Weighted clusters for the spin-1/2 XY model in a field on a partly bond-decorated triakis triangular lattice, J = (1, 0.2), Δ = 0, h = 0.4

Spins 1/2 sit on the infinite triakis triangular lattice with an extra site on each bond of one kind. Its 2D cell has six sites (A, B1, B2, C1 to C3), and C1(0,1) is C1 shifted by (0,1) cells. Each cell's twelve bonds form two symmetry classes:
class 1, J₁ = 1: A–C1, A–C1(0,1), A–C2, A–C2(−1,1), A–C3, A–C3(−1,0) (making a connected net)
class 2, J₂ = 0.2: A–B1, A–B1(−1,0), A–B1(0,−1), A–B2, A–B2(1,0), A–B2(0,1) (original bonds, making a connected net)
H = Σ J (SˣᵢSˣⱼ + SʸᵢSʸⱼ + Δ SᶻᵢSᶻⱼ) − h Σ Sᶻᵢ counts each bond once, with Δ = 0, h = 0.4 and ħ = 1. Bound the ground-state energy per site, e.

Bounds are rounded outwards (lower ones down, upper ones up), and the levels in the term-by-term sum down. Gaps and percentages come from the printed numbers.

Let t₁, t₂ be the means of ⟨SˣSˣ + SʸSʸ⟩ over each class, z₁, z₂ those of ⟨SᶻSᶻ⟩ over each class and m(A), m(B), m(C) those of ⟨Sᶻ⟩ over each letter's sites. Then e = t₁ + 0.2 t₂ − (1/15)m(A) − (2/15)m(B) − 0.2 m(C). Let each bond take the field (1/18)|J| from an A site, (2/3)|J| from a B site and 0.2 |J| from a C site. One bond splits by its total Sᶻ, with levels ±√(0.5² + (13/180)²), −23/180, 23/180 in class 1; ±√(0.1² + (11/180)²), −13/180, 13/180 in class 2. Term by term, e ≥ −0.5052 − 0.1172 = −0.6224.

Any state bounds e from above. These repeat a unit along the given cell vectors, perhaps with commuting or disjoint gates on top, so that interval arithmetic can evaluate them on the infinite lattice.
optimized unit | repeated by | e ≤
six unentangled spins | (1,0) (0,1) | −0.3547
six spins with 12 commuting gates exp(−iθSᶻSᶻ), one a bond, in local axes | (1,0) (0,1) | −0.3729
one 16-site and two 1-site clusters | (1,1) (1,−2) | −0.3678
one 16-site and two 1-site clusters joined by three 4-site gates | (1,0) (1,−3) | −0.3739

For Anderson's cluster bound, spread one cell's total couplings, 6 for t₁, 1.2 for t₂, 0 for z₁, 0 for z₂, −0.4 for m(A), −0.8 for m(B) and −1.2 for m(C), over the matching terms in a cluster, to make an operator W. Averaged over its symmetry copies, ⟨W⟩ = 6e in the ground state, so e ≥ λ/6 for its lowest eigenvalue λ. The weights can be tuned, and other terms added with weights that cancel over equivalent places, since neither changes that average. These are six of 50 clusters tried with tuned weights, each the best trade-off of bound and simplicity in its size range, except V, picked as a weaker contrast:
I, A with five of its twelve neighbours: A, C1, C2, C3(−1,0), B1(−1,0), B2(1,0)
II, A with seven of its twelve neighbours: A, C1, C2, C3(−1,0), C3, C2(−1,1), B1(−1,0), B2(1,0)
III, a class-1 bond with eight of its twelve neighbours: A, C1, A(0,−1), C1(0,1), B2, B1(0,−1), C2, C3(−1,0), C3, C2(−1,1)
IV, A with ten of its twelve neighbours: A, C1, C1(0,1), C2, C3(−1,0), C3, C2(−1,1), B1(−1,0), B2(1,0), B1, B2(0,1)
V, a class-1 hexagon with six of its 25 neighbours: A, C1, A(0,−1), C2(−1,0), A(−1,0), C3(−1,0), B1(−1,0), B1(0,−1), B1(−1,−1), B1, B1(−2,0), B1(0,−2)
VI, a class-2 bond with twelve of its 13 neighbours: A, B1, C3, C1(0,1), A(1,0), A(0,1), B2(1,0), B2(0,1), C2, C2(−1,1), C1, C3(−1,0), B1(−1,0), B1(0,−1)

The table has certified lower bounds on e, with the number of free weights in brackets. The gap is from a row's best bound to the best trial state's energy, relative to that energy's magnitude, 0.3739.
cluster | sites | bonds by class | equal weights | tuned weights | added pair terms | added three-site terms | gap | seconds
I | 6 | 3+2 | −0.4306 | −0.4306 (3) | none free | −0.4306 (4) | 15% | 0.2
II | 8 | 5+2 | −0.4054 | −0.4054 (6) | −0.4054 (16) | −0.4054 (64) | 8.4% | 0.4
III | 10 | 7+4 | −0.4068 | −0.3941 (14) | −0.3941 (32) | −0.3941 (140) | 5.4% | 2
IV | 11 | 6+4 | −0.3922 | −0.3922 (12) | −0.3922 (44) | not run | 4.9% | 0.7
V | 12 | 6+9 | −0.4250 | −0.4237 (3) | −0.4236 (5) | −0.4236 (10) | 13% | 2
VI | 14 | 8+9 | −0.4097 | −0.3882 (19) | −0.3873 (69) | not run | 3.6% | 29
On VI, tuned weights close 60% of the gap from −0.4097 and added pair terms 2.5%. The 11 sites of IV beat the 12 of V by 0.0314.

Number the sites of II from 1 to 8. Equal weights put 1.2 for t₁ on 1–2, 1–3, 1–4, 1–5, 1–6; 0.6 for t₂ on 1–7, 1–8; 0 for z₁ on 1–2, 1–3, 1–4, 1–5, 1–6; 0 for z₂ on 1–7, 1–8; −0.4 for m(A) on 1; −0.4 for m(B) on 7, 8; −0.24 for m(C) on 2, 3, 4, 5, 6. For total Sᶻ = 0, 1, 2, 3, 4, W's lowest levels are −2.0971, −2.3450, −2.4322, −2.2825, −1.2000, and no other sector goes below the least of them. Interval Cholesky factorization proves W ≥ −2.4323, so e ≥ −0.4054.

The best lower bound is the table's entry for VI with added pair terms, whose certificate isn't printed. So −0.3873 ≤ e ≤ −0.3739, which is 0.0192 to 0.0326 below the unentangled state's −0.3547.
uncertified mean | optimum of cluster VI | best trial state | difference × coefficient in e
t₁ | −0.2634 | −0.2518 | 0.0116
t₂ | −0.1401 | −0.1346 | 0.0011
z₁ | −0.0312 | −0.0269 | 0.0000
z₂ | 0.0055 | 0.0117 | 0.0000
m(A) | 0.0269 | 0.0326 | −0.0004
m(B) | 0.4236 | 0.4113 | 0.0016
m(C) | 0.1877 | 0.1912 | −0.0007
The last column adds up to 0.0132, which differs from cluster VI's gap of 0.0134 owing to rounding.

Retuning cluster IV, without added terms, at other values of h gives these bounds, beside some of its uncertified means:
h | e ≥ | m(A) | m(B) | m(C)
0 | −0.3331 | 0.00 | 0.00 | 0.00
0.2 | −0.3507 | 0.01 | 0.26 | 0.07
0.6 | −0.4508 | 0.05 | 0.46 | 0.27
0.8 | −0.5128 | 0.08 | 0.49 | 0.41
1.2 | −0.6661 | 0.12 | 0.49 | 0.40
Used as a trial state at another h, the original ground state has energy e + (−(1/6)m(A) − (1/3)m(B) − 0.5 m(C))(h − 0.4), which can't be below that row's bound. Since e ≤ −0.3739, h = 0.8 gives (1/6)m(A) + (1/3)m(B) + 0.5 m(C) ≤ (−0.5128 + 0.3739)/(−0.4) ≤ 0.348 and h = 0.2 gives (1/6)m(A) + (1/3)m(B) + 0.5 m(C) ≥ (−0.3507 + 0.3739)/0.2 ≥ 0.116.